3-state Potts model on the compressed body-centred tetragonal lattice, with J₁, J₂, J₄ and J₅

The infinite compressed body-centred tetragonal lattice consists of the integer points (x, y, z) with all three coordinates even or all odd, with metric R² = 2x² + 2y² + z². Each site has one of 3 colours s, and H = Σ J δ(sᵢ, sⱼ), counting each pair once, with couplings labelled by symmetry class.

class | R² | example | pairs per site
1 | 4 | (0,0,0) to (0,0,2) | 1
2 | 5 | (0,0,0) to (1,1,1) | 4
4 | 12 | (0,0,0) to (2,0,2) | 4
5 | 13 | (0,0,0) to (1,1,3) | 4

Bound the ground-state energy per site, E₀, for (J₁, J₂, J₄, J₅) = (12, −10, −1, 3), (−5, −3, 5, 4), (3, −2, −1, 1) and (20, −11, 4, −2).

With spatial averages P = ⟨δ(sᵢ, sⱼ)⟩, the energy per site is E = J₁P₁ + 4J₂P₂ + 4J₄P₄ + 4J₅P₅. An inequality that holds in every state of a small cluster can be averaged over all the cluster's symmetry images. That makes it a linear constraint on these moments in any configuration, periodic or not. Below, a, b, c, … are the values on a cluster's sites, in order, and brackets give the classes of their pairs. Each step adds a constraint that the last optimum violates, and minimizes E again. The steps were picked from a wider search, with the final certificate known.

For (12, −10, −1, 3), E = 12P₁ − 40P₂ − 4P₄ + 12P₅. Term by term, E ≥ −44 at the moments (P₁, P₂, P₄, P₅) = (0, 1, 1, 0).
On the triangle a (0,0,0), b (1,1,1), c (0,0,2) [ac in class 1; ab, bc in 2], weights 1, −1, 1 give ⟨Σ N²⟩ = 3 + 2P₁ − 4P₂ ≥ 1, or L₁ = 1 + P₁ − 2P₂ ≥ 0. Here N is the total weight of the sites of one colour, and 3 integers with a given sum have the least Σ N² when as equal as possible. It was −1 at the last optimum; now linear programming gives E ≥ −32 at (1, 1, 1, 0).
On the triangle a (0,0,−2), b (2,0,0), c (1,1,1) [bc in 2; ab in 4; ac in 5], weights 1, −1, 1 give ⟨Σ N²⟩ = 3 − 2P₂ − 2P₄ + 2P₅ ≥ 1, or L₂ = 1 − P₂ − P₄ + P₅ ≥ 0. It was −1; now E ≥ −28 at (1, 1, 0, 0).
On (0,0,0), (1,1,1), (2,0,2) [ab, bc in 2; ac in 4], weights 1, −1, 1 give ⟨Σ N²⟩ = 3 − 4P₂ + 2P₄ ≥ 1, or L₃ = 1 − 2P₂ + P₄ ≥ 0. It was −1; now E ≥ −24 at (1/3, 2/3, 1/3, 0).
The certificate is E + 24 = 12L₁ + 8L₂ + 4L₃ + 4P₅, in which no term is negative. From above, a search of periodic cells suggests colour 1 where z ≡ 0, 1, 2 mod 6; otherwise colour 2 (6-site cell). Per cell 2 of 6, 16 of 24, 8 of 24 and 0 of 24 pairs are alike, which matches the optimum, so E₀ = −24.
Relative to the ordering energy (a uniformly random configuration’s energy minus this one’s), −20/3 + 24 = 52/3, the gap went 115%, 46%, 23%, 0, and dropping one constraint reopens it to 46% (L₁), 46% (L₂) or 23% (L₃). For general couplings the multipliers are J₁ on L₁, (−2J₁ − 4J₂ − 8J₄)/3 on L₂, (4J₄ − 2J₁ − 4J₂)/3 on L₃ and (2J₁ + 4J₂ + 8J₄ + 12J₅)/3 on P₅. Varying J₄ alone, the proof holds for −5/2 ≤ J₄ ≤ 2. Below −5/2 the structure is beaten by colour 1 everywhere, with moments (1, 1, 1, 1). Above 2 it is beaten by colour 1 where z ≡ 0, 1 mod 6; colour 2 for 4, 5; otherwise colour 3 (6-site cell), with moments (0, 1/2, 0, 0).

For (−5, −3, 5, 4), E = −5P₁ − 12P₂ + 20P₄ + 16P₅. With L₁ to L₃, E ≥ −11 at (1, 1/2, 0, 0).
On (0,0,−2), (0,0,0), (1,1,1) [ab in 1; bc in 2; ac in 5], weights 1, −1, 1 give ⟨Σ N²⟩ = 3 − 2P₁ − 2P₂ + 2P₅ ≥ 1, or L₄ = 1 − P₁ − P₂ + P₅ ≥ 0. It was −1/2; now E ≥ −17/2 at (1/2, 1/2, 0, 0).
On a (0,0,0), b (2,0,0), c (1,1,1), d (0,0,2), e (1,1,3), with [ab] for δ(a, b), add these lines, whose means follow the arrows:
  −[ad] − 2[ce] → −3P₁
  −([ac] + [cd]) − 2[bc] → −4P₂
  2[bd] → 2P₄
  2([ae] + [be]) → 4P₅
Over 3⁵ states the least sum is −3, so L₅ = 3 − 3P₁ − 4P₂ + 2P₄ + 4P₅ ≥ 0. It was −1/2; now E ≥ −23/3 at (1/3, 1/2, 0, 0).
On a (0,0,0), b (2,0,0), c (1,1,1), d (0,0,2), e (1,−1,3), f (1,1,3), add:
  −([ad] + [cf]) → −2P₁
  −([bc] + [cd] + [de]) → −3P₂
  [bd] + [ce] → 2P₄
  [ae] + [af] + [bf] → 3P₅
Over 3⁶ states the least sum is −2, so L₆ = 2 − 2P₁ − 3P₂ + 2P₄ + 3P₅ ≥ 0. It was −1/6; now E ≥ −29/4 at (1/4, 1/2, 0, 0).
The certificate is E + 29/4 = (9/4)L₃ + (5/2)L₆ + (51/4)P₄ + (17/2)P₅. Take colour 1 where 3x + 3y + z ≡ 0, 1, 2, 7 mod 12; colour 2 for 3, 8, 9, 10; otherwise colour 3 (12-site cell). Per cell 3 of 12, 24 of 48, 0 of 48 and 0 of 48 pairs are alike, which matches the optimum, so E₀ = −29/4.
Relative to the ordering energy, 19/3 + 29/4 = 163/12, the gap went 28%, 9.2%, 3.1%, 0, and dropping one constraint reopens it to 2.4% (L₃) or 3.1% (L₆). The simpler choice of colour 1 where z ≡ 0, 1 mod 6; colour 2 for 4, 5; otherwise colour 3 (6-site cell) has moments (0, 1/2, 0, 0), so the certificate's nonzero term is L₆ = 1/2, and it lies (5/2)·(1/2) = 5/4 above the lower bound.

For (3, −2, −1, 1), E = 3P₁ − 8P₂ − 4P₄ + 4P₅. With L₁ to L₆, E ≥ −6 at (0, 1/2, 1, 1/2).
The certificate is E + 6 = 2L₁ + 4L₂ + P₁. Take colour 1 where x + y + z ≡ 0, 1 mod 4; otherwise colour 2 (4-site cell). Per cell 0 of 4, 8 of 16, 16 of 16 and 8 of 16 pairs are alike, which matches the optimum, so E₀ = −6.
Relative to the ordering energy, −5/3 + 6 = 13/3, dropping one constraint reopens the gap to 46% (L₁) or 54% (L₂). For general couplings the multipliers are −2J₂ − 2J₅ on L₁, 4J₅ on L₂, J₁ + 2J₂ + 2J₅ on P₁ and −4J₄ − 4J₅ on (1 − P₄). Varying J₅ alone, the proof holds for 1/2 ≤ J₅ ≤ 1. Below 1/2 the structure is beaten by colour 1 everywhere, with moments (1, 1, 1, 1).

For (20, −11, 4, −2), E = 20P₁ − 44P₂ + 16P₄ − 8P₅. With L₁ to L₆, E ≥ −30 at (0, 1/2, 0, 1).
On the sites of L₂, weights 1, 1, −1 give ⟨Σ N²⟩ = 3 − 2P₂ + 2P₄ − 2P₅ ≥ 1, or L₇ = 1 − P₂ + P₄ − P₅ ≥ 0. It was −1/2; now E ≥ −26 at (0, 1/2, 0, 1/2).
The certificate is E + 26 = 18L₁ + 8L₇ + 2P₁ + 8P₄. Take colour 1 where z ≡ 0, 1 mod 4; otherwise colour 2 (4-site cell). Per cell 0 of 4, 8 of 16, 0 of 16 and 8 of 16 pairs are alike, which matches the optimum, so E₀ = −26.
Relative to the ordering energy, −16/3 + 26 = 62/3, the gap went 19%, 0, and dropping one constraint reopens it to 48% (L₁) or 19% (L₇). As P₂ = 1/2 − (1/2)L₁ + (1/2)P₁, any configuration within ε of E₀ has 1/2 − (1/36)ε ≤ P₂ ≤ 1/2 + (1/4)ε.

The searches whose results were kept took 0.2 s, with candidate clusters and inequalities already listed.